A particle in a polyomino of 19 squares

· · A B · ·
· C D E F G
· H I J K ·
L M N O P ·
Q R S · · ·

A to S are unit squares. Bound the lowest eigenvalue λ of the continuum −∇² in the lettered region, with ψ = 0 on its walls. Where is the coarse lower bound's slack?

Bounds are rounded outwards (lower ones down, upper ones up). Gaps come from the printed bounds.

Enlarging the region lowers λ, so the enclosing 6×5 box gives λ ≥ π²(1/36 + 1/25) ≥ 0.6689. Rounding it into a disc of the same area 19 also lowers it (Faber–Krahn), so λ ≥ 2.4048²π/19 ≥ 0.9562. Along a wall-to-wall chord of length ℓ, the kinetic energy is at least π²/ℓ² per unit probability. Summed over the axis-parallel chords through a point, 1/ℓ² is 1/25 + 1/25 = 2/25 in D and N; 1/25 + 1/16 = 41/400 in C, E, I, M and O; 1/16 + 1/16 = 1/8 in H and J; 1/25 + 1/9 = 34/225 in F, P and S; 1/16 + 1/9 = 25/144 in K and R; 1/25 + 1/4 = 29/100 in A and L; and no less in B, G and Q. So λ ≥ 2π²/25 ≥ 0.7895.

The inscribed 4×3 rectangle CDEFHIJKMNOP gives λ ≤ 25π²/144 ≤ 1.714. A better trial state mixes the normalized ground states of four rectangles, each extended by zero: u₁ on CDEFHIJKMNOP (4×3, level 1.714), u₂ on ABDEIJNO (2×4, level 3.085), u₃ on CDHIMNRS (2×4, level 3.085) and u₄ on LMNQRS (3×2, level 3.565). Where they overlap, (∫uᵢuⱼ, ∫∇uᵢ·∇uⱼ) is (0.756, 0.934) for u₁u₂; (0.534, 0.660) for u₁u₃; (0.0823, −0.309) for u₁u₄; (0.240, −0.533) for u₂u₃; (0.0231, −0.170) for u₂u₄; (0.486, 0.834) for u₃u₄. These are rounded to the safe side, and ψ = 10u₁ + 3u₂ + 3u₃ + 2u₄ has ∫ψ² ≥ 213.1212 and ∫|∇ψ|² ≤ 322.844, so λ ≤ 1.515.

Hersch's method gives each shared edge its own number p, and adds p∫ψ² over that edge to the energy on one side and −p∫ψ² on the other, which changes nothing in total. Each square then separates into intervals with these Robin coefficients at their ends (∞ at walls), and λ is at least the lowest square's level. The table gives each interval's two coefficients and its ground state, with rounded constants and coordinates measured within the square, and adds up the exact levels, each rounded down.

square | x ends: ground state | y ends: ground state | level ≥
A | (∞, 0): sin(πx/2) | (−1.37, ∞): sinh(1.09(1−y)) | 2.467 − 1.196 = 1.271
B | (0, ∞): cos(πx/2) | (−1.37, ∞): sinh(1.09(1−y)) | 2.467 − 1.196 = 1.271
C | (∞, −1.12): sinh(0.607x) | (−0.38, ∞): sin(1.28(1−y)) | −0.369 + 1.645 = 1.276
D | (1.12, 0.04): cos(0.924x − 0.88) | (−0.35, 1.37): sin(0.633(1−y) + 0.43) | 0.854 + 0.400 = 1.254
E | (−0.04, 1.13): cos(0.869x + 0.046) | (−0.29, 1.37): sin(0.705(1−y) + 0.48) | 0.755 + 0.497 = 1.252
F | (−1.13, 2.95): sinh(0.982(1−x) + 0.35) | (−0.12, ∞): sin(1.49(1−y)) | −0.964 + 2.221 = 1.257
G | (−2.95, ∞): sinh(2.93(1−x)) | (∞, ∞): sin(πy) | −8.605 + 9.869 = 1.264
H | (∞, −0.61): sin(1.04x) | (−0.14, 0.38): cos(0.416y + 0.32) | 1.082 + 0.172 = 1.254
I | (0.61, 0.1): cos(0.786x − 0.66) | (0.32, 0.35): cos(0.796y − 0.38) | 0.618 + 0.634 = 1.252
J | (−0.1, 0.81): cos(0.711x + 0.14) | (0.52, 0.29): cos(0.865y − 0.54) | 0.505 + 0.747 = 1.252
K | (−0.81, ∞): sin(0.741(1−x)) | (0.71, 0.12): cos(0.842y − 0.70) | 0.548 + 0.709 = 1.257
L | (∞, −1.69): sinh(1.54x) | (0.67, ∞): sin(1.91(1−y)) | −2.378 + 3.642 = 1.264
M | (1.69, −0.34): sin(0.727x + 0.41) | (0.71, 0.14): cos(0.855y − 0.69) | 0.528 + 0.731 = 1.259
N | (0.34, 0.49): cos(0.878x − 0.37) | (1.46, −0.32): sin(0.695y + 0.44) | 0.771 + 0.483 = 1.254
O | (−0.49, 0.85): sinh(0.225(1−x) + 0.27) | (∞, −0.52): sin(1.14y) | −0.051 + 1.309 = 1.258
P | (−0.85, ∞): sin(0.661(1−x)) | (∞, −0.71): sin(0.906y) | 0.436 + 0.821 = 1.257
Q | (∞, −0.88): sin(0.593x) | (∞, −0.67): sin(0.963y) | 0.351 + 0.927 = 1.278
R | (0.88, −0.17): cos(0.671x − 0.92) | (∞, −0.71): sin(0.906y) | 0.450 + 0.821 = 1.271
S | (0.17, ∞): sin(1.67(1−x)) | (∞, −1.46): sinh(1.23y) | 2.795 − 1.514 = 1.281

Hence λ ≥ 1.252, set by E, I and J. Subdividing tightens this. Each row below uses the optimal p on its grid for the lower bound, and Rayleigh–Ritz with piecewise biquadratic functions for the upper one. Graded parts grow as 1:3:5:… from both ends.

parts per side | numbers p | functions | lower | upper | gap/upper | time
1 | 27 | 55 | 1.256 | 1.359 | 7.6% | 8 ms
2 equal | 130 | 261 | 1.296 | 1.349 | 3.9% | 20 ms
4 equal | 564 | 1129 | 1.320 | 1.345 | 1.9% | 60 ms
8 equal | 2344 | 4689 | 1.332 | 1.343 | 0.82% | 0.2 s
8 graded | 2344 | 4689 | 1.3364 | 1.3422 | 0.43% | 0.2 s
16 graded | 9552 | 19105 | 1.3403 | 1.3420 | 0.13% | 1.1 s

The certificate's 1.252 closes 77% of the gap between Faber–Krahn's 0.9562 and the upper bound 1.3420.

With undivided squares, the best p makes all 19 levels equal, and their Lagrange multipliers act as probabilities. On the best trial state the 19 inequalities have a total slack of 1.3420 − 1.256 ≈ 0.086. The shares, uncertified, are:

square | multiplier | trial probability | slack
I | 20.0% | 21.2% | 1.6%
J | 17.0% | 18.1% | 0.3%
D | 10.8% | 10.9% | 16.1%
N | 11.1% | 10.5% | 25.7%
E | 10.3% | 10.3% | 14.8%
O | 5.4% | 5.7% | 3.9%
H | 5.5% | 5.5% | 2.7%
M | 6.1% | 5.1% | 15.7%
K | 3.5% | 3.7% | 0.9%
C | 1.7% | 1.8% | 2.5%
F | 1.9% | 1.7% | 4.6%
R | 1.5% | 1.1% | 0.4%
P | 0.9% | 1.0% | <0.1%
A | 1.2% | 1.0% | 2.4%
B | 1.2% | 1.0% | 2.2%
S | 1.1% | 0.9% | 3.6%
L | 0.5% | 0.3% | 2.0%
the other two together | 0.3% | 0.2% | 0.6%